Weighted cluster bounds for the extended Hubbard model of poly(3,4-thienylene 2,5-pyrrolylene)

An infinite chain of C8H5NS units is modelled by one π orbital on each of the sites A, B, C, D, F, G, L, M (carbon); E (sulfur); O (NH). Each cell's bonds, with the far end's cell offset in brackets, are of seven types:
  α: A–B, C–D, with t = 2.6
  β: F–G, L–M, with t = 2.6
  γ: B–C, with t = 2.2
  δ: C–F, M–B(1), with t = 2.2
  ζ: G–L, with t = 2.2
  θ: F–O, M–O, with t = 2.1
  ι: A–E, D–E, with t = 1.7
Coordination numbers are 2 for A, D, E, G, L and O, and 3 for B, C, F and M.

  H = Σ_bonds [−t T_ij + V q_i q_j] + Σ_sites [(U/2) q_i² + ε q_i],

with T_ij = Σ_σ (c†_iσ c_jσ + h.c.) and q_i = n_i − Z_i. Here V = 1 and U = 5; ε = 0, Z = 1 on A, B, C, D, F, G, L and M; ε = 0, Z = 2 on E; ε = −1, Z = 2 on O. Energies are in eV. There are n = 13/10 electrons per site, or 13 per cell (the neutral chain has 12 per cell, so it is doped), and e is the ground-state energy per site. How well do clusters of 2 to 7 sites bound e from below?

Bounds are rounded outwards (lower ones down, upper ones up), and levels are rounded down unless marked “about”. Unless stated otherwise, gaps and percentages come from the printed numbers.

Single bonds. Sharing each site's terms equally among its bonds writes H − μ Σ q_i, with μ = 5, as a sum of two-site operators h.
  α, 2 per cell (1 = A, 2 = B): h = −2.6 T_12 + q_1 q_2 + 1.25 q_1² + (5/6) q_2² − 2.5 q_1 − (5/3) q_2. Its lowest level, with two electrons, is −4.7403.
  β, 2 per cell (1 = F, 2 = G): h = −2.6 T_12 + q_1 q_2 + (5/6) q_1² + 1.25 q_2² − (5/3) q_1 − 2.5 q_2. Its lowest level, with two electrons, is −4.7403.
  γ, 1 per cell (1 = B, 2 = C): h = −2.2 T_12 + q_1 q_2 + (5/6)(q_1² + q_2²) − (5/3)(q_1 + q_2). Its lowest level, with two electrons, is −4.0793.
  δ, 2 per cell (1 = C, 2 = F): the same h as γ.
  ζ, 1 per cell (1 = G, 2 = L): h = −2.2 T_12 + q_1 q_2 + 1.25(q_1² + q_2²) − 2.5(q_1 + q_2). Its lowest level, with two electrons, is −3.7135.
  θ, 2 per cell (1 = F, 2 = O): h = −2.1 T_12 + q_1 q_2 + (5/6) q_1² + 1.25 q_2² − (5/3) q_1 − 3 q_2. Its lowest level, with three electrons, is −1.2145.
  ι, 2 per cell (1 = A, 2 = E): h = −1.7 T_12 + q_1 q_2 + 1.25(q_1² + q_2²) − 2.5(q_1 + q_2). Its lowest level, with four electrons, is −1.25.
A cell has ⟨Σ q_i⟩ = 1, so e ≥ [2 × (−4.7403) + 2 × (−4.7403) − 4.0793 + 2 × (−4.0793) − 3.7135 + 2 × (−1.2145) + 2 × (−1.25) + 5]/10 ≥ −3.4842.

Upper bounds come from trial states. Uncorrelated sites, filled at random so as to minimize just the on-site terms, have energy 0.2625. A Hartree–Fock state (local spins up to 0.14, a net spin of 0.05 per site) gives e ≤ −1.7317. Matrix-product states of bond dimension 16, 40 and 100 give e ≤ −1.8011, −1.8121 and −1.8127, the last with Sᶻ = 1/2 per cell. A gap is the distance from a lower bound to −1.8127, relative to the energy 0.2625 + 1.8127 = 2.0752 gained over the uncorrelated sites.

Anderson's clusters. Averaging a ground state over the lattice's symmetries keeps its energy and gives equivalent terms equal means. The equivalent sites are A ~ D, B ~ C, F ~ M and G ~ L. So if a cluster operator h has the same total coefficient, for each type of term, as one cell of H − μ Σ q_i, then 10e − μ = ⟨h⟩, which is at least the lowest level λ of h over all sectors of particle number and Sᶻ. Each bound has its own best μ, and a cluster's means refer to a mixture of the lowest states of h with the right density. Several clusters (I, II, …) may share h, and then their λ add. In equal sharing, each of them counts once for every symmetric copy that it has per cell. The table gives the lower bound on e when each total is shared equally, and when the shares are optimized. Sites are named by position, so B1 is site B of cell 1.
row | sites | shape | bonds | largest sector | equal weights | optimized | gap | seconds
(a) | F0 G0 L0; A0 B0 C0; C0 F0 O0; A0 B0 E0 | path; path; path; path | 1β 1ζ; 1α 1γ; 1δ 1θ; 1α 1ι | 9 | −2.9281 | −2.7395 | 45% | 0.2
(b) | B0 C0 D0 F0; F0 G0 L0 O0; A0 B0 D0 E0 | star; path; path | 1α 1γ 1δ; 1β 1ζ 1θ; 1α 2ι | 36 | −2.4955 | −2.1876 | 18% | 0.4
(c) | C0 F0 G0 O0; A0 B0 C0 E0; F0 G0 L0 M0 | star; path; path | 1β 1δ 1θ; 1α 1γ 1ι; 2β 1ζ | 36 | −2.4506 | −2.3107 | 24% | 0.3
(d) | B0 C0 D0 F0 G0; F0 G0 L0 M0 O0; A0 B0 C0 D0 E0 | tree; 5-ring; 5-ring | 1α 1β 1γ 1δ; 2β 1ζ 2θ; 2α 1γ 2ι | 100 | −2.2364 | −2.0513 | 11% | 0.7
(e) | C0 F0 G0 L0 O0; B0 C0 D0 E0 F0; F0 G0 L0 M0 O0 | tree; tree; 5-ring | 1β 1δ 1ζ 1θ; 1α 1γ 1δ 1ι; 2β 1ζ 2θ | 100 | −2.2410 | −2.0261 | 10% | 1
(f) | B0 C0 D0 F0 G0 O0; C0 D0 E0 F0 G0 L0; C0 F0 G0 L0 M0 O0 | tree; path; 5-ring, one dangling site | 1α 1β 1γ 1δ 1θ; 1α 1β 1δ 1ζ 1ι; 2β 1δ 1ζ 2θ | 400 | −2.2570 | −2.0580 | 12% | 4
(g) | B0 C0 D0 F0 G0 L0 O0; A0 C0 D0 E0 F0 M0 O0 | tree; path | 1α 1β 1γ 1δ 1ζ 1θ; 1α 1δ 2θ 2ι | 1225 | −2.2933 | −1.9999 | 9.0% | 6
With equal weights (f) and (g) each lose to some smaller cluster. Optimized, (b) with 4 sites beats every equal-weight row.

Number the sites as listed, from 1. Row (c) has bonds β 23, δ 12, θ 24 in I, α 12, γ 23, ι 14 in II and β 12 34, ζ 23 in III. In its certificate, at μ = 2.38, h is the sum over rows of the coefficient times the average of the operators.
operators | equal share | mean at equal shares (uncertified) | optimized coefficient, rounded
T_ij on β bonds, total −5.2:
  I: T_23 | 1/2 | 0.82 | −3.41
  III: T_12, T_34 | 1/2 | 1.10 | −1.79
q_i² on B and C, total 5:
  I: q_1² | 1/3 | 0.48 | 1.4
  II: q_2² | 1/3 | 0.43 | 3.84
  II: q_3² | 1/3 | 0.15 | −0.24
q_i² on F and M, total 5:
  I: q_2² | 1/2 | 0.47 | 4.88
  III: q_1², q_4² | 1/2 | 0.42 | 0.12
q_i² on G and L, total 5:
  I: q_3² | 1/2 | 0.42 | 0.47
  III: q_2², q_3² | 1/2 | 0.46 | 4.53
q_i q_j on β bonds, total 2:
  I: q_2 q_3 | 1/2 | −0.09 | 1.33
  III: q_1 q_2, q_3 q_4 | 1/2 | −0.12 | 0.67
q_i on B and C, total −4.76:
  I: q_1 | 1/3 | 0.26 | −1.03
  II: q_2 | 1/3 | −0.01 | −3.79
  II: q_3 | 1/3 | 0.06 | 0.06
q_i on F and M, total −4.76:
  I: q_2 | 1/2 | −0.01 | −4.19
  III: q_1, q_4 | 1/2 | 0.37 | −0.57
q_i on G and L, total −4.76:
  I: q_3 | 1/2 | 0.37 | −0.38
  III: q_2, q_3 | 1/2 | 0.13 | −4.38
The terms that leave no choice add −4.4 T_12 − 4.2 T_24 + 2.5 q_4² + 2 q_1 q_2 + 2 q_2 q_4 − 3.38 q_4 on I; −5.2 T_12 − 2.2 T_23 − 3.4 T_14 + 5 q_1² + 2.5 q_4² + 2 q_1 q_2 + q_2 q_3 + 2 q_1 q_4 − 4.76 q_1 − 2.38 q_4 on II; −2.2 T_23 + q_2 q_3 on III.
With 0, 1, 2, … electrons the lowest levels are about 36.44, 15.90, 0.33, −6.04, −10.14, −10.840, −10.844, −5.02, 4.48 on I; 38.85, 18.75, 3.41, −5.03, −10.278, −10.300, −10.299, −5.55, 3.11 on II; 11.27, 3.17, −2.59, −3.57, −4.344, −4.347, −4.30, −2.46, 1.37 on III. The proved minima give e ≥ [−10.8439 − 10.2996 − 4.3472 + 2.38]/10 ≥ −2.3111. A separate certificate, not shown, has less rounded coefficients, and its own minima over all particle numbers give −2.3107. Equal weights let ⟨q_1⟩ in III exceed ⟨q_2⟩ in I by 0.38, and the optimum brings both to about 0.14.

Reweighting (c) gains 0.1399, or 22% of its gap at equal weights. By the unrounded bounds of separate runs, reweighting only q_i gives 41% of that gain, only q_i² gives 16%, only T_ij gives 6% and only q_i q_j gives 1%. Reweighting all but q_i gives 26%, all but q_i² gives 53%, all but T_ij gives 94% and all but q_i q_j gives over 99%.

The gap 0.4980 of (c) splits among the terms of H by the difference of their uncertified means:
term | coefficient per site | mean in the bound | in the best trial state | part of the gap
T_ij on α bonds | −0.52 | 1.511 | 1.363 | 0.077
T_ij on β bonds | −0.52 | 1.117 | 1.291 | −0.090
T_ij on γ bonds | −0.22 | 0.993 | 0.803 | 0.042
T_ij on δ bonds | −0.44 | 1.452 | 0.839 | 0.270
T_ij on ζ bonds | −0.22 | 1.411 | 1.147 | 0.058
T_ij on θ bonds | −0.42 | 0.676 | 0.564 | 0.047
T_ij on ι bonds | −0.34 | 0.718 | 0.588 | 0.044
q_i² on F and M | 0.5 | 0.444 | 0.422 | −0.011
q_i² on G and L | 0.5 | 0.404 | 0.420 | 0.008
q_i² on O | 0.25 | 0.140 | 0.173 | 0.008
q_i q_j on δ bonds | 0.2 | −0.211 | −0.078 | 0.027
Ten smaller terms, not listed, make up 0.018.

Result: −1.9999 ≤ e ≤ −1.8127 eV, a gap of 9.0%. The lower bound comes from row (g), by a separate certificate that is not shown. The best mean-field energy found, −1.7317, is too high by 0.0810 to 0.2682.